Raising a lower bound a few operators at a time: one N–H σ bond and one N–N σ bond of hydrazine

Hydrazine (H₄N₂, SMILES NN, with its heavy atoms numbered from the left). Bond lengths in Å: N1–N2 1.43; N2–H6 1.02. We keep 4 electrons in 4 localized RHF/cc-pVDZ orbitals, and freeze the other 14. Filled in the mean field: 1 = σ(N1–N2), 2 = σ(N2–H6). Empty: 3 = σ*(N1–N2), 4 = σ*(N2–H6).

Let a_p and b_p remove an up and a down electron from orbital p, and E_pq = a_p†a_q + b_p†b_q. Then H = Σ h_pq E_pq + ½ Σ (pq|rs) (E_pq E_rs − δ_qr E_ps) is defined by these rounded integrals, with h_pq = h_qp and (pq|rs) = (qp|rs) = (rs|pq). Any others are set to zero. That can drop small repulsion integrals, apart from their mean field, which we add to h. With that and the rounding, this H is only a model of the active space. Energies are in millihartree.
h11 = −2482, h22 = −2469, h33 = −1550, h44 = −1441, h12 = −184, h13 = 224, h14 = −31, h23 = 66, h24 = −260, h34 = 41
(11|11) = 755, (11|22) = 458, (11|33) = 697, (11|44) = 436, (22|22) = 773, (22|33) = 470, (22|44) = 677, (33|33) = 702, (33|44) = 450, (44|44) = 657
(12|12) = 20, (13|13) = 187, (14|14) = 17, (23|23) = 25, (24|24) = 167, (34|34) = 22
(11|12) = 32, (11|14) = −7, (11|23) = −37, (11|24) = 110, (11|34) = −3, (22|12) = 14, (22|13) = −122, (22|14) = 27, (22|23) = −4, (22|24) = 54, (22|34) = −2, (33|12) = 22, (33|14) = −10, (33|23) = −26, (33|24) = 122, (33|34) = 5, (44|12) = 6, (44|13) = −116, (44|14) = 19, (44|24) = 22, (44|34) = 5
(12|13) = −11, (12|14) = 13, (12|23) = −20, (12|24) = 16, (12|34) = −15, (13|14) = −5, (13|23) = −2, (13|24) = −55, (13|34) = −11, (14|23) = −13, (14|24) = −10, (14|34) = −17, (23|24) = −7, (23|34) = 19, (24|34) = 10

E₀ is the lowest energy of this finite-basis H for 4 electrons with total spin 0. ⟨H⟩ is linear in the moments γ_pq = ⟨E_pq⟩ and Γ(pq|rs) = ⟨E_pq E_rs⟩ − δ_qr γ_ps, the spin-free one- and two-electron reduced density matrices (RDMs). As H is real, we can take the state to be real, with γ_pq = γ_qp and Γ(pq|rs) = Γ(rs|pq) = Γ(qp|sr). Minimizing ⟨H⟩ over all values of the moments that meet a chosen set of necessary conditions is a semidefinite program, and gives a lower bound (the variational 2-RDM method, or bootstrap).

Our operators are the excitations E_pq, the triplet excitations M_pq = √6 b_p†a_q, the singlet pairs S_pq = b_q a_p + b_p a_q, the triplet pairs T_pq = √6 a_q a_p, the hole pairs S† and T†, and c_p = √2 a_p and c†. The square roots only clear fractions. Averaging a state over all directions of its spin leaves γ and Γ unchanged, so we always do so, for trial states too. Then γ and Γ determine the averages of our operators' products. Normal ordering gives
⟨E_pq†E_rs⟩ = δ_pr γ_qs + Γ(qp|rs)
⟨M_pq†M_rs⟩ = 3δ_pr γ_qs − Γ(qp|rs) − 2Γ(qs|rp)
⟨S_pq†S_rs⟩ = Γ(pr|qs) + Γ(ps|qr)
For holes, add 2δ_pq w_rs + 2δ_rs w_pq − δ_ps w_rq − δ_rq w_ps to each Γ(pq|rs), where w = δ − γ.

The N-representability conditions that we impose are:
- Sum rules, two for the number of electrons and one for the total spin: Σ γ_pp = 4, Σ_r Γ(pq|rr) = 3γ_pq and Σ_r Γ(pr|rq) = 0.
- Box bounds: 0 ≤ γ_pp ≤ 2, 0 ≤ Γ(pp|qq) ≤ 4, and any other γ is within ±1 and Γ within ±2.
- ⟨A†A⟩ ≥ 0 for each single operator A above.
- The square O†O has ⟨O†O⟩ ≥ 0 for every real combination O of the operators in a chosen basis, so that their moment matrix ⟨A†B⟩ is positive semidefinite. It has a block for each type of operator, and the constant 1 counts as type E. Complete blocks give the P (S, T), Q (S†, T†) and G (E, M) conditions.

This H is small enough to diagonalize, so we do that first. To make a trial state, we take the main kets of the exact lowest state, and optimize and round their amplitudes. This trial state, which we don't normalize, gives an upper bound. In its kets, pq creates the singlet pair a_p†b_q† + a_q†b_p†, and pp creates a_p†b_p†.
ψ = 500|11 22⟩ − 50|22 33⟩ − 44|11 44⟩ + 7|13 24⟩ − 5|11 33⟩ − 5|12 34⟩ − 5|12 44⟩ + 5|33 44⟩ − 4|12 33⟩ − 3|22 44⟩ + 2|11 34⟩
Its energy is U ≈ −6619.928, and its correlation energy, counted from its first ket, is 38. The orbitals hold 1.98, 1.98, 0.02 and 0.02 electrons. By the gap we mean U minus the lower bound, and by a gain or loss a rise or fall of the lower bound. We also solve with complete blocks beforehand, and use that bound and E₀ to judge our progress and decide when to stop.

We start with the operators that come nearest to annihilating ψ, those whose ⟨A†A⟩ in ψ is under 0.2 times its average over all states with this number and spin:
Block E: all but the constant, E11, E22, E31, E32, E41 and E42
Block M: all but M31, M32, M41 and M42
Block S: all but S11, S12 and S22
Block S†: all but S33†, S34† and S44†
Block T: all but T12
Block T†: all but T34†
Block c: c3, c4
Block c†: c1†, c2†
The bound is then −7746.

At each step we look for single operators or small groups that would rule out the current minimizer, and shortlist them, mainly by cheap estimates that use ψ. We try each candidate by solving again, and keep the one that raises the bound most per operator. Those that we show or work through are picked afterwards: the winner, and a sample that favours large gains and violations. Choices are made before rounding, and ties or very near ties are broken arbitrarily. Gains, losses and computed bounds follow from the rounded gaps, so a very small gain or loss shows as zero. Moments, matrix entries, weights and other diagnostics are each rounded from unrounded values, so they can disagree in the last digits, or show as zero when small. Numbers are computed in floating point unless they are called proved. Proved bounds are rounded outwards, and the windows between them come from the printed numbers, as do percentages. By the minimizer we mean the optimal moments, taken near their analytic centre if they aren't unique.

The dual solution is a certificate: it writes ⟨H⟩ as the bound plus nonnegative terms, such as weighted squares. A term's slack is its value in ψ, so the slacks add up to the gap and show where the bound, or ψ, falls short. In a tight certificate, an operator's square can therefore have a large weight only if the operator nearly annihilates ψ. A certificate's split into squares isn't unique, so squares that we quote in different places can come from different splits.

Step 1. The gap is 1126. We try 23 candidates, and show 9.
Slack in each block or other part of the certificate, leaving out any that rounds to zero: box bounds 1092, single operators 13, E 4, M 5, S 4, S† 4, T 2, T† 2.
Terms with most slack, taking at most one from each block: 187(2 + Γ(13|13)) has 337; 167(2 + Γ(24|24)) has 305.
(a) The minimizer has Γ(14|23) = 2 (−0.01 in ψ; coefficient −26 in ⟨H⟩, counting every term with this moment), Γ(13|24) = 2 (0.08 in ψ; coefficient −110 in ⟨H⟩), γ22 = 2, γ33 = 0, Γ(11|33) = 0, Γ(13|31) = 0, Γ(22|44) = 0 and Γ(24|42) = 0. For O = M13 + 0.6 M42,
⟨O†O⟩ = [3γ33 − 2Γ(11|33) − Γ(13|31)] + 0.36[3γ22 − 2Γ(22|44) − Γ(24|42)] − 1.2[Γ(13|24) + 2Γ(14|23)] = 0.00 + 2.16 − 7.20 = −5.04, against 2.1 in ψ.
Adding M42 would constrain Γ(24|24), Γ(13|24), Γ(14|23), Γ(14|24) and Γ(23|24), whose box-bound terms have slack 305 + 212 + 52 + 40 + 28 = 637. It gains 467.
(b) The minimizer has Γ(14|14) = −2 (−0.01 in ψ; coefficient 17 in ⟨H⟩) and Γ(14|24) = 2 (0.02 in ψ; coefficient −20 in ⟨H⟩). For A = S11†, B = S12† and C = S44†,
⟨A†A⟩ = 4 − 4γ11 + 2Γ(11|11) = 0
⟨A†B⟩ = −2γ12 + 2Γ(11|12) = 0, ⟨B†B⟩ = 2 − γ11 − γ22 + Γ(11|22) + Γ(12|21) = 0
⟨A†C⟩ = 2Γ(14|14) = −4, ⟨B†C⟩ = 2Γ(14|24) = 4, ⟨C†C⟩ = 4 − 4γ44 + 2Γ(44|44) = 4
So O = A − B + C has ⟨O†O⟩ = −12, against 3.9 in ψ.
Adding S44† would constrain Γ(24|24), Γ(14|24) and Γ(14|14), whose box-bound terms have slack 305 + 40 + 34 = 379. It gains 394.
(c) The minimizer has Γ(14|24) = 2 (0.02 in ψ; coefficient −20 in ⟨H⟩) and Γ(13|24) = 2 (0.08 in ψ; coefficient −110 in ⟨H⟩). For A = E13, B = E14 and C = E42,
⟨A†A⟩ = γ33 + Γ(13|31) = 0
⟨A†B⟩ = γ34 + Γ(13|41) = 0, ⟨B†B⟩ = γ44 + Γ(14|41) = 0
⟨A†C⟩ = Γ(13|24) = 2, ⟨B†C⟩ = Γ(14|24) = 2, ⟨C†C⟩ = γ22 + Γ(24|42) = 2
So O = A + B − C has ⟨O†O⟩ = −6.0, against 1.8 in ψ.
Adding E42 would constrain Γ(24|24), Γ(13|24), Γ(14|24) and Γ(23|24), whose box-bound terms have slack 305 + 212 + 40 + 28 = 585. It gains 590.
Gains from other candidates: E31 → 583; M31 → 462; M32 → 293; S22 → 399; S33† → 414; S34† → 155.
We keep E42, which moves an electron from σ(N2–H6) to σ*(N2–H6). To see why E24 and E42 go together, note that E24|11 44⟩ = E42|11 22⟩. These kets have amplitudes −44 and 500 in ψ, so they cancel in E24 + 0.088 E42. Its square averages to 0.0031 in ψ, against 0.018 for E24 alone. The new certificate has E42 in the square of E24 − 0.66 E13 + 0.22 E42 − 0.12 E14 + …, with weight 386, and its cross terms with E42 supply all of the coefficient 167 of Γ(24|24) in ⟨H⟩.

In tables, O combines the new operators, and perhaps some already in the basis, so that its square has a negative average at the minimizer.

Step 2. The gap is 536. We try 18 candidates, and show 9.
The off-diagonal moments that lower the minimizer's energy most, relative to ψ, are Γ(13|13) = −2 (−0.20 in ψ; coefficient 187 in ⟨H⟩), Γ(14|23) = 2 (−0.01 in ψ; coefficient −26 in ⟨H⟩), Γ(23|23) = −2 (−0.02 in ψ; coefficient 25 in ⟨H⟩) and Γ(14|14) = −2 (−0.01 in ψ; coefficient 17 in ⟨H⟩).
The minimizer has Γ(13|14) = 2 (0.00 in ψ; coefficient −10 in ⟨H⟩), Γ(13|23) = 2 (0.02 in ψ; coefficient −4 in ⟨H⟩), γ11 = 1.99, γ33 = 0.01, γ44 = 0.03, Γ(13|31) = 0.01, Γ(14|32) = 0.00, Γ(14|41) = −0.02 and Γ(23|32) = −0.01. For O = E14 + E23 − E31,
⟨O†O⟩ = [γ44 + Γ(14|41)] + [γ33 + Γ(23|32)] + [γ11 + Γ(13|31)] + 2Γ(14|32) − 2Γ(13|14) − 2Γ(13|23) = 0.01 + 0.00 + 2.00 + 0.00 − 4.00 − 4.00 = −5.99, against 1.9 in ψ.
Adding E31 would constrain Γ(13|13), Γ(13|14) and Γ(13|23), whose box-bound terms have slack 337 + 20 + 8 = 365. It gains 372.
Other candidates:
add | O | ⟨O†O⟩ | in ψ | gain
M31 | M14 + M23 + M31 | −18 | 5.8 | 407
M32 | M23 − 0.6 M32 | −5.1 | 2.1 | 112
M41 | M14 − 0.6 M41 | −5.1 | 2.1 | 108
M42 | M13 + 0.5 M42 | −2.7 | 1.5 | 55
S11 | S11 + S33 − S34 | −12 | 3.2 | 391
S22 | S33 + 0.6 S22 | −3.4 | 1.4 | 58
S33† | S11† − S12† + S33† | −12 | 3.1 | 395
T12 | T34 + 0.3 T12 | −0.57 | 0.58 | 42
We keep M31, which moves an electron from σ(N1–N2) to σ*(N1–N2) and flips its spin. Note that M13|22 33⟩ = −M31|11 22⟩. These kets have amplitudes −50 and 500 in ψ, so they cancel in M13 − 0.1 M31. Its square averages to 0.0010 in ψ, against 0.060 for M13 alone. The new certificate has M31 in the square of M13 − 0.21 M24 − 0.2 M31 + 0.13 M12 + …, with weight 153, and its cross terms with M31 supply all of the coefficient 187 of Γ(13|13) in ⟨H⟩.

Step 3. The gap is 129.4. We try 17 candidates.
Off the diagonal, the energy is lowered most by Γ(23|23) = −2 (−0.02 in ψ; coefficient 25 in ⟨H⟩), Γ(14|14) = −2 (−0.01 in ψ; coefficient 17 in ⟨H⟩) and Γ(13|24) = 0.33 (0.08 in ψ; coefficient −110 in ⟨H⟩).
As a check, we then solve for each operator not yet in block E, with these gains: the constant → 0.0; E11 → 0.1; E22 → 0.1; E31 → 20.1; E32 → 54.0; E41 → 39.1.
And for each not yet in block M: M32 → 63.2; M41 → 46.6; M42 → 15.3.
And for each not yet in block S: S11 → 45.1; S12 → 8.4; S22 → 62.7.
And for each not yet in block S†: S33† → 62.2; S34† → 7.9; S44† → 50.5.
The same check in blocks T and T† gives only gains that round to zero.
The best of these is also the best of our candidates. We keep M32, which moves an electron from σ(N2–H6) to σ*(N1–N2) and flips its spin.

Step 4. The gap is 66.2. We try 16 candidates, and show 6.
Terms with most slack: 17(2 + Γ(14|14)) has 34; the square of E24 − 0.35 E13 + 0.21 E42 − 0.12 E14 + … with weight 391 has 14.
Off the diagonal, the energy is lowered most by Γ(14|14) = −2 (−0.01 in ψ; coefficient 17 in ⟨H⟩), Γ(24|24) = −0.34 (−0.17 in ψ; coefficient 167 in ⟨H⟩), Γ(13|24) = 0.22 (0.08 in ψ; coefficient −110 in ⟨H⟩) and Γ(13|13) = −0.28 (−0.20 in ψ; coefficient 187 in ⟨H⟩).
The minimizer has Γ(14|14) = −2 (−0.01 in ψ; coefficient 17 in ⟨H⟩), γ11 = 1.96, γ44 = 0.04 and Γ(14|41) = −0.04. For O = E14 + 0.6 E41,
⟨O†O⟩ = [γ44 + Γ(14|41)] + 0.36[γ11 + Γ(14|41)] + 1.2Γ(14|14) = 0.00 + 0.69 − 2.40 = −1.71, against 0.69 in ψ.
Adding E41 would constrain Γ(14|14), whose box-bound term has slack 34. It gains 33.5.
Other candidates:
add | O | ⟨O†O⟩ | in ψ | gain
M41 | M14 − 0.6 M41 | −5.0 | 2.1 | 35.6
M42 | M24 − 0.2 M42 | −0.13 | 0.076 | 7.3
S11 | S44 + 0.6 S11 | −3.4 | 1.4 | 35.2
S22 | S44 + 0.2 S22 | −0.12 | 0.051 | 7.6
S44† | S11† + 0.6 S44† | −3.4 | 1.4 | 45.2
We keep S44†, which puts a singlet pair into σ*(N2–H6). Note that S22†|11 44⟩ = S44†|11 22⟩. These kets have amplitudes −44 and 500 in ψ, so they cancel in S22† + 0.088 S44†. Its square averages to 0.00053 in ψ, against 0.031 for S22† alone. The new certificate has S44† in the square of S22† + 0.2 S11† + 0.12 S44† − 0.1 S24† + …, with weight 176, and its cross terms with S44† supply all of the coefficient 17 of Γ(14|14) in ⟨H⟩.

If a square averages to −v at the minimizer, forcing it up to zero should raise the bound by about kv²/2, where k is its stiffness. A new operator often gains more than that, since it allows other squares too. One extra solve gives the stiffness of every square: 1/k = gᵀ(∇²Φ)⁻¹g, where g is the gradient of that average with respect to the independent moments, and Φ = −μ Σ log det is the interior-point solver's barrier, summed over the blocks and scalar inequalities, at the central path's point with μ = gap/200. These estimates can be a poor guide, so we leave them out at steps where box bounds account for much of the gap, and out of a step's table, or its set of worked examples, if that has an estimate far above the gap.

Step 5. The gap is 21.03. We try 15 candidates, and show 8.
(a) The minimizer has Γ(13|24) = 0.25 (0.08 in ψ; coefficient −110 in ⟨H⟩) and Γ(14|14) = −0.13 (−0.01 in ψ; coefficient 17 in ⟨H⟩). For A = M14, B = M32 and C = M41,
⟨A†A⟩ = 3γ44 − 2Γ(11|44) − Γ(14|41) = 0.037
⟨A†B⟩ = −2Γ(13|24) − Γ(14|23) = −0.44, ⟨B†B⟩ = 3γ22 − 2Γ(22|33) − Γ(23|32) = 5.85
⟨A†C⟩ = −3Γ(14|14) = 0.38, ⟨B†C⟩ = −2Γ(12|34) − Γ(14|32) = 0.00, ⟨C†C⟩ = 3γ11 − 2Γ(11|44) − Γ(14|41) = 5.85
So O = A + 0.1B − 0.07C has ⟨O†O⟩ = −0.017, against 0.059 in ψ.
Adding M41 would give the enlarged matrix the lowest eigenvalue −0.051, whose eigenvector's square has stiffness 690, which suggests a gain of 0.90. It gains 1.70.
(b) The minimizer has Γ(13|24) = 0.25 (0.08 in ψ; coefficient −110 in ⟨H⟩). For A = E13, B = E24, C = E31 and D = E42,
⟨A†A⟩ = γ33 + Γ(13|31) = 0.038
⟨A†B⟩ = Γ(13|42) = −0.024, ⟨B†B⟩ = γ44 + Γ(24|42) = 0.026
⟨A†C⟩ = Γ(13|13) = −0.27, ⟨B†C⟩ = Γ(13|24) = 0.25, ⟨C†C⟩ = γ11 + Γ(13|31) = 1.96
⟨A†D⟩ = Γ(13|24) = 0.25, ⟨B†D⟩ = Γ(24|24) = −0.21, ⟨C†D⟩ = Γ(13|42) = −0.02, ⟨D†D⟩ = γ22 + Γ(24|42) = 1.97
So O = A − B + 0.3C − 0.2D has ⟨O†O⟩ = −0.13, against 0.064 in ψ.
Adding E31 would give eigenvalue −0.063 and stiffness 5600, so we expect 11. It gains 9.46.
Gains from other candidates: E41 → 0.23; S11 → 1.61; S11 and S22 → 2.83; S22 → 1.24; S33† → 1.35; S34† → 0.15.
We keep E31, which moves an electron from σ(N1–N2) to σ*(N1–N2). Note that E13|22 33⟩ = E31|11 22⟩. These kets have amplitudes −50 and 500 in ψ, so they cancel in E13 + 0.1 E31. Its square averages to 0.0030 in ψ, against 0.023 for E13 alone. The new certificate has E31 in the square of E13 − 0.59 E24 + 0.2 E44 + 0.14 E31 + …, with weight 217, and its cross terms with E31 supply −35 of the coefficient −110 of Γ(13|24) in ⟨H⟩.

Step 6. The gap is 11.57. We try 17 candidates.
Terms with most slack: the square of M34 + 0.71 M14 − 0.37 M22 − 0.31 M43 + … with weight 44 has 2.7; the square of S22† − 0.18 S24† + 0.17 S13† + 0.16 S11† + … with weight 214 has 1.9.
Off the diagonal, the energy is lowered most by Γ(24|24) = −0.23 (−0.17 in ψ; coefficient 167 in ⟨H⟩), Γ(13|13) = −0.229 (−0.198 in ψ; coefficient 187 in ⟨H⟩), γ24 = 0.008 (0.000 in ψ; coefficient −520 in ⟨H⟩) and γ13 = −0.009 (0.000 in ψ; coefficient 448 in ⟨H⟩).
As a check, we then solve for each operator not yet in block E, with these gains: the constant → 0.03; E11 → 0.02; E22 → 0.04; E32 → 0.46; E41 → 0.59.
And for each not yet in block M: M41 → 1.14; M42 → 1.82.
And for each not yet in block S: S11 → 3.21; S12 → 0.01; S22 → 4.44.
And for each not yet in block S†: S33† → 1.34; S34† → 0.38.
And for each not yet in block T: T12 → 0.03.
And for each not yet in block T†: T34† → 0.03.
The best of these is also the best of our candidates. We keep S22, which takes a singlet pair from σ(N2–H6). Note that S44|11 44⟩ = S22|11 22⟩. These kets have amplitudes −44 and 500 in ψ, so they cancel in S44 + 0.088 S22. Its square averages to 0.00093 in ψ, against 0.032 for S44 alone. The new certificate has S22 in the square of S44 − 0.43 S24 + 0.19 S33 + 0.1 S22 + …, with weight 143, and its cross terms with S22 supply 57 of the coefficient 167 of Γ(24|24) in ⟨H⟩.

Step 7. The gap is 7.13. We try 13 candidates, and show 6.
Terms with most slack: the square of M13 − 0.81 M14 − 0.38 M24 + 0.37 M44 + … with weight 62 has 1.3; the square of S22† − 0.52 S24† − 0.23 S12† + 0.2 S11† + … with weight 175 has 1.2.
(a) The minimizer has Γ(14|14) = −0.111 (−0.01 in ψ; coefficient 17 in ⟨H⟩), Γ(11|11) = 1.97, Γ(12|12) = 0.01, Γ(13|13) = −0.212, Γ(22|22) = 1.97, Γ(23|23) = −0.04, Γ(24|24) = −0.19, Γ(33|33) = 0.021, Γ(34|34) = −0.001 and Γ(44|44) = 0.019. For O = S44 + 0.9 S33 + 0.2 S11 + 0.1 S22,
⟨O†O⟩ = 2Γ(44|44) + 1.62Γ(33|33) + 0.08Γ(11|11) + 0.02Γ(22|22) + 3.6Γ(34|34) + 0.8Γ(14|14) + 0.4Γ(24|24) + 0.72Γ(13|13) + 0.36Γ(23|23) + 0.08Γ(12|12) = 0.269 (diagonal) − 0.335 (cross terms) = −0.066, against 0.045 in ψ.
Adding S11 would give eigenvalue −0.041 and stiffness 1100, so we expect 0.92. It gains 1.67.
(b) The minimizer has Γ(14|23) = 0.11 (−0.01 in ψ; coefficient −26 in ⟨H⟩) and Γ(13|13) = −0.212 (−0.198 in ψ; coefficient 187 in ⟨H⟩). For A = M13, B = M31 and C = M42,
⟨A†A⟩ = 3γ33 − 2Γ(11|33) − Γ(13|31) = 0.073
⟨A†B⟩ = −3Γ(13|13) = 0.635, ⟨B†B⟩ = 3γ11 − 2Γ(11|33) − Γ(13|31) = 5.92
⟨A†C⟩ = −Γ(13|24) − 2Γ(14|23) = −0.32, ⟨B†C⟩ = −2Γ(12|43) − Γ(13|42) = −0.02, ⟨C†C⟩ = 3γ22 − 2Γ(22|44) − Γ(24|42) = 5.93
So O = A − 0.1B + 0.05C has ⟨O†O⟩ = −0.012, against 0.010 in ψ.
Adding M42 would give eigenvalue −0.054 and stiffness 900, so we expect 1.3. It gains 1.53.
Gains from other candidates: E32 → 0.35; E41 → 0.74; M41 → 1.05; S33† → 1.20.
We keep S11, which takes a singlet pair from σ(N1–N2). The new certificate has S11 in the square of S33 + 0.45 S13 + 0.27 S44 + 0.1 S11 + …, with weight 89, and its cross terms with S11 supply 37 of the coefficient 187 of Γ(13|13) in ⟨H⟩.

Step 8. The gap is 5.46. We try 13 candidates, and show 5.
Off the diagonal, the energy is lowered most by Γ(14|23) = 0.14 (−0.01 in ψ; coefficient −26 in ⟨H⟩), Γ(24|24) = −0.197 (−0.174 in ψ; coefficient 167 in ⟨H⟩) and Γ(11|24) = −0.008 (0.000 in ψ; coefficient 220 in ⟨H⟩).
add | lowest eigenvector of the enlarged matrix | eigenvalue −v | eigenvector's square in ψ | k | kv²/2 | gain
E41 | 0.8 E23 + 0.6 E24 − 0.07 E41 − 0.06 E14 + … | −0.0059 | 0.010 | 13000 | 0.23 | 0.29
M41 | 0.6 M23 − 0.5 M14 − 0.5 M13 + 0.03 M41 + … | −0.0021 | 0.011 | 13000 | 0.03 | 0.07
M42 | 0.7 M13 − 0.7 M24 + 0.2 M14 + 0.1 M42 + … | −0.066 | 0.019 | 900 | 2.0 | 2.10
S12 | 0.8 S34 + 0.5 S44 − 0.1 S12 + 0.09 S33 + … | −0.020 | 0.014 | 3800 | 0.76 | 1.14
S33† | 0.8 S11† + 0.6 S22† + 0.2 S13† + 0.09 S33† + … | −0.016 | 0.0003 | 4600 | 0.59 | 0.59
We keep M42, which moves an electron from σ(N2–H6) to σ*(N2–H6) and flips its spin.

Step 9. The gap is 3.36. We try 14 candidates, and show 7.
Slack by part: E 0.92, M 0.80, S 0.47, S† 0.65, T 0.26, T† 0.26.
Terms with most slack: the square of E13 − 0.9 E34 + 0.7 E43 + 0.64 E12 + … with weight 47 has 0.6; the square of M22 + 0.68 M11 + 0.45 M14 + 0.37 M44 + … with weight 72 has 0.5.
(a) The minimizer has Γ(33|44) = 0.012 (0.002 in ψ) and Γ(11|11) = 1.967 (1.976 in ψ). For A = E11, B = E22, C = E44 and D = E33,
⟨A†A⟩ = γ11 + Γ(11|11) = 3.942
⟨A†B⟩ = Γ(11|22) = 3.9229, ⟨B†B⟩ = γ22 + Γ(22|22) = 3.952
⟨A†C⟩ = Γ(11|44) = 0.0342, ⟨B†C⟩ = Γ(22|44) = 0.0009, ⟨C†C⟩ = γ44 + Γ(44|44) = 0.039
⟨A†D⟩ = Γ(11|33) = 0.002, ⟨B†D⟩ = Γ(22|33) = 0.037, ⟨C†D⟩ = Γ(33|44) = 0.012, ⟨D†D⟩ = γ33 + Γ(33|33) = 0.048
So O = A − B − C + 0.9D has ⟨O†O⟩ = −0.025, against 0.0037 in ψ.
Adding E11 and E22 would give eigenvalue −0.0086 and stiffness 14000, so we expect 0.52. They gain 1.20, and separately they gain 0.01 and 0.01.
(b) The minimizer has Γ(11|11) = 1.967 (1.976 in ψ). For A = S11† and B = S33†,
⟨A†A⟩ = 4 − 4γ11 + 2Γ(11|11) = 0.033
⟨A†B⟩ = 2Γ(13|13) = −0.410, ⟨B†B⟩ = 4 − 4γ33 + 2Γ(33|33) = 3.95
So O = A + 0.1B has ⟨O†O⟩ = −0.010, against 0.0002 in ψ.
Adding S33† would give eigenvalue −0.022 and stiffness 4600, so we expect 1.1. It gains 0.89.
Gains from other candidates: the constant and E11 → 1.20; the constant and E22 → 1.20; M41 → 0.10; S12 → 0.13; S34† → 0.03.
We keep S33†, which puts a singlet pair into σ*(N1–N2). The new certificate has S33† in the square of S11† + 0.51 S22† + 0.42 S13† + 0.11 S33† + …, with weight 63, and its cross terms with S33† supply 14 of the coefficient 25 of Γ(23|23) in ⟨H⟩.

Step 10. The gap is 2.469. We try 14 candidates, and show 6.
Slack by part: E 0.94, M 0.26, S 0.27, S† 0.43, T 0.28, T† 0.29.
add | eigenvector | −v | in ψ | k | kv²/2 | gain
E11, E22 | 0.4 E11 − 0.4 E22 + 0.4 E33 − 0.4 E44 + … | −0.0033 | 0.0013 | 150000 | 0.82 | 1.130
E11, E22, E41 | 0.4 E11 − 0.4 E22 − 0.4 E44 + 0.4 E33 + … | −0.0037 | 0.0015 | 140000 | 1.0 | 1.359
E11, E32 | 0.5 E24 + 0.5 E14 − 0.5 E23 + 0.4 E13 + … | −0.0016 | 0.0018 | 90000 | 0.12 | 0.208
M41 | 0.6 M24 + 0.6 M23 + 0.3 M13 + 0.04 M41 + … | −0.0060 | 0.0018 | 6900 | 0.12 | 0.117
S12 | 0.7 S44 + 0.6 S34 + 0.3 S33 − 0.06 S12 + … | −0.0046 | 0.00093 | 23000 | 0.24 | 0.233
T12 | T24 − 0.2 T14 + 0.1 T34 − 0.014 T12 + … | −0.0010 | 0.0023 | 36000 | 0.018 | 0.053
We keep E11 and E22. The sum E22 + E44 counts the electrons in σ(N2–H6) and σ*(N2–H6) together, and that number fluctuates much less than its parts: its variance is 0.00089 in ψ, against 0.033 for E22 alone. The new certificate has E22 in the square of E11 − E22 − 0.98 E44 + 0.94 E33 + …, with weight 96.

With 11 operators added, the bound is −6621.267 and the gap is 1.339. We stop here, because little is left to gain in this way.

To judge what completing one block would gain, we can add up kv²/2 over the negative eigenvectors that it would have at the last minimizer:
block | lowest eigenvalue | Σ kv²/2 | gain
E | −0.00095 | 0.15 | 0.316
M | −0.0035 | 0.079 | 0.133
S | −0.0032 | 0.086 | 0.085
S† | −0.00081 | 0.007 | 0.008
T | −0.00071 | 0.016 | 0.036
T† | −0.00071 | 0.016 | 0.036
Completing every block, which gives all of P, Q and G, would leave a gap of 0.972. Adding the T1 and T2 conditions as well, ⟨O†O + OO†⟩ ≥ 0 for every cubic O, would leave 0.119.

To see which of the first 9 choices still matter, we take each out of the final basis in turn:
operators | gain when added | loss if removed now
E42 | 590 | 14.68
M31 | 407 | 2.84
M32 | 63.2 | 0.046
S44† | 45.2 | 0.718
E31 | 9.46 | 16.23
S22 | 4.44 | 0.501
S11 | 1.67 | 0.474
M42 | 2.10 | 2.52
S33† | 0.89 | 0.821

Call an orbital full if it holds over 1.5 electrons in ψ, empty if under 0.5, and otherwise half-full. This is what the bound loses when a whole class of operators is taken out of the basis, leaving aside the constant and any linear operators:
block | takes electrons from | puts them into | operators | loss
E | full | full | 4 | 2.19
E | empty | full | 4 | 40.4
E | full | empty | 2 | 40.4
E | empty | empty | 4 | 2.17
M | full | full | 4 | 0.327
M | empty | full | 4 | 52.9
M | full | empty | 3 | 52.9
M | empty | empty | 4 | 0.344
S | full, full | – | 2 | 0.975
S | empty, full | – | 4 | 0.114
S | empty, empty | – | 3 | 0.975
S† | – | full, full | 3 | 1.533
S† | – | empty, full | 4 | 0.127
S† | – | empty, empty | 2 | 1.526
T | empty, full | – | 4 | 0.000
T | empty, empty | – | 1 | 0.000
T† | – | full, full | 1 | 0.000
T† | – | empty, full | 4 | 0.000

Every eigenstate is also stationary, with ⟨[H, E_pq]⟩ = 0, which is linear in the same moments.
This is what the most violated of these conditions would have gained at step 2, where the gap was 536 and our choice gained 407:
condition | value at the minimizer | gain
⟨[H, E12]⟩ = 0 | 438 | 11
⟨[H, E13]⟩ = 0 | −27 | 0
⟨[H, E14]⟩ = 0 | 181 | 11
⟨[H, E23]⟩ = 0 | −199 | 2
⟨[H, E34]⟩ = 0 | 476 | 28
Imposing them for all p and q gains 34 at that step, 0.080 with the final basis, and 0.000 with complete blocks.

The sum-of-squares certificate for the conditions that we chose, rounded to rational numbers and verified in exact arithmetic, proves E₀ ≥ −6621.268. These are some of its main squares:
weight | operator | slack
485 | E13 − 0.16 E24 + 0.11 E31 − 0.09 E14 + … | 0.14
437 | E24 − 0.14 E14 − 0.11 E23 + 0.09 E42 + … | 0.24
93 | E11 − E22 − 0.97 E44 + 0.94 E33 + … | 0.38
89 | S22† + 0.28 S11† + 0.18 S24† − 0.13 S12† + … | 0.04
84 | M13 − 0.39 M24 − 0.11 M31 + 0.09 M44 + … | 0.03
37 | S33 − 0.48 S34 + 0.46 S44 − 0.21 S13 + … | 0.02
Since E13 puts an electron into the nearly full σ(N1–N2), it nearly annihilates ψ, and its square averages to only 0.023 there.

With the trial state, we have proved −6621.268 ≤ E₀ ≤ −6619.928, a window of 1.340, or 3.5% of ψ's correlation energy. Our earlier diagonalization gave E₀ ≈ −6620.047, so the lower bound is off by 1.221 and the upper by 0.119.